Bounds on the charge gap of a Möbius ladder with 3 rungs in the Hubbard model

The six sites have one orbital each, and the nine bonds are 1–2–3–4–5–6, 1–4, 1–6, 2–5 and 3–6. The Hamiltonian is H = −t Σ hᵢⱼ + U Σ nᵢ↑nᵢ↓, where hᵢⱼ = Σσ (c†ᵢσ cⱼσ + h.c.) hops along a bond. Here t = 1 and U = 4, so energies are in units of t.

E(N) is the lowest energy of this finite lattice model with N electrons and any spin. We bound Δ = E(7) + E(5) − 2E(6).

Bounds are rounded outwards (lower ones down, upper ones up, after a tiny safety margin that can shift even round values). Differences and percentages come from the printed numbers.

The one-electron levels are ±3 and 0 (four times), so six free electrons leave an open shell, with four in the four orbitals at 0. The graph is bipartite, so particle–hole symmetry gives E(7) = E(5) + 4.

energy | N = 5 | N = 6 | N = 7 | second difference
free electrons | −6.000 | −6.000 | −6.000 | 0.000
least interaction energy | 0 | 0 | 4 | 4
best determinant found (upper bounds) | −3.891 | −3.363 | 0.109 | 2.944
Lanczos vector (upper bounds) | −4.195 | −3.634 | −0.195 | 2.878

The Lanczos vectors have spins 1/2, 0 and 1/2. To prove Δ > 0, lower bounds on E(5) and E(7) must add up to more than 2×(−3.634) = −7.268. For each N we minimize ⟨H⟩ over moments for which ⟨A†B⟩ is a positive semidefinite matrix and ⟨A†(Σnᵢ − N)⟩ = 0, averaging over the 72 permutations of the sites that preserve H, and verify the dual solution in interval arithmetic. For N = 5 and 7 every multiplet has a member with total Sᶻ = ½, so that is fixed too. Rung 0 draws A and B from 1, cᵢσ, nᵢ, nᵢ↑nᵢ↓, cᵢ↑cᵢ↓ and the spins Sᵢ, and each later rung adds a family, all together with adjoints, spin-rotated images and i ↔ j.

rung | added | most moments | seconds | E(5) ≥ | E(6) ≥ | E(7) ≥ | Δ ≥ | Δ ≤
0 | – | 23 | 0.1 | −6.001 | −6.001 | −2.001 | −0.734 | 7.612
1 | nᵢ↓cᵢ↑ on the 6 sites | 31 | 0.2 | −5.191 | −4.325 | −1.191 | 0.886 | 4.260
2 | Sᶻᵢcⱼ↑ + S⁻ᵢcⱼ↓ on the 9 bonds | 50 | 0.3 | −4.759 | −3.788 | −0.759 | 1.750 | 3.186
3 | Sᶻᵢcₖ↑ + S⁻ᵢcₖ↓ on the 6 pairs i, k two bonds apart | 72 | 0.4 | −4.491 | −3.654 | −0.491 | 2.286 | 2.918
4 | c†c and cc on all 15 pairs (the D, Q and G conditions) | 92 | 0.6 | −4.370 | −3.636 | −0.370 | 2.528 | 2.882
5 | c†ⱼ↓cᵢ↑cᵢ↓ on the 9 bonds | 111 | 0.8 | −4.345 | −3.636 | −0.345 | 2.578 | 2.882
6 | nᵢcⱼ↑ on the 9 bonds | 136 | 1.2 | −4.338 | −3.636 | −0.338 | 2.592 | 2.882

Rung 1 is the first to prove Δ > 0. By the last, six electrons are favoured over both 5 and 7 for every chemical potential between −3.634 + 4.338 = 0.704 and −0.338 + 3.634 = 3.296. Rung 3 shows that the determinants' 2.944 is too high. The last brackets on the three energies are 0.143, 0.002 and 0.143 wide, which makes that on Δ 0.290 wide, or 10% of the trial states' |Δ|.

Rung 6 gives these bounds when it is told less about the sector.

rung 6 with | E(5) ≥ | E(6) ≥ | E(7) ≥ | Δ ≥ | Δ ≤
no condition on Sᶻ | −4.362 | −3.636 | −0.362 | 2.544 | 2.882
only ⟨Σnᵢ⟩ = N | −4.375 | −3.636 | −0.375 | 2.518 | 2.882

These are some of the last rung's uncertified moments, with the symmetry-averaged trial states' in brackets.

moment | N = 5 | N = 6 | N = 7
⟨n₁⟩ | 0.833 (0.833) | 1.000 (1.000) | 1.167 (1.167)
Σ⟨nᵢ↑nᵢ↓⟩ | 0.215 (0.290) | 0.405 (0.405) | 1.215 (1.290)

Around other electron numbers, rung 6 gives:

N | E(N) ≥ | E(N) ≤ | Δ ≥ | trial Δ | Δ ≤
2 | −5.567 | −5.566 | – | – | –
3 | −5.184 | −5.176 | −0.055 | −0.005 | 0.011
4 | −4.840 | −4.791 | 0.060 | 0.211 | 0.309
5 | −4.338 | −4.195 | −0.086 | −0.035 | 0.251
6 | −3.636 | −3.634 | 2.592 | 2.878 | 2.882
7 | −0.338 | −0.195 | −0.086 | −0.035 | 0.251
8 | 3.160 | 3.209 | 0.060 | 0.211 | 0.309
9 | 6.816 | 6.824 | −0.055 | −0.005 | 0.011
10 | 10.433 | 10.434 | – | – | –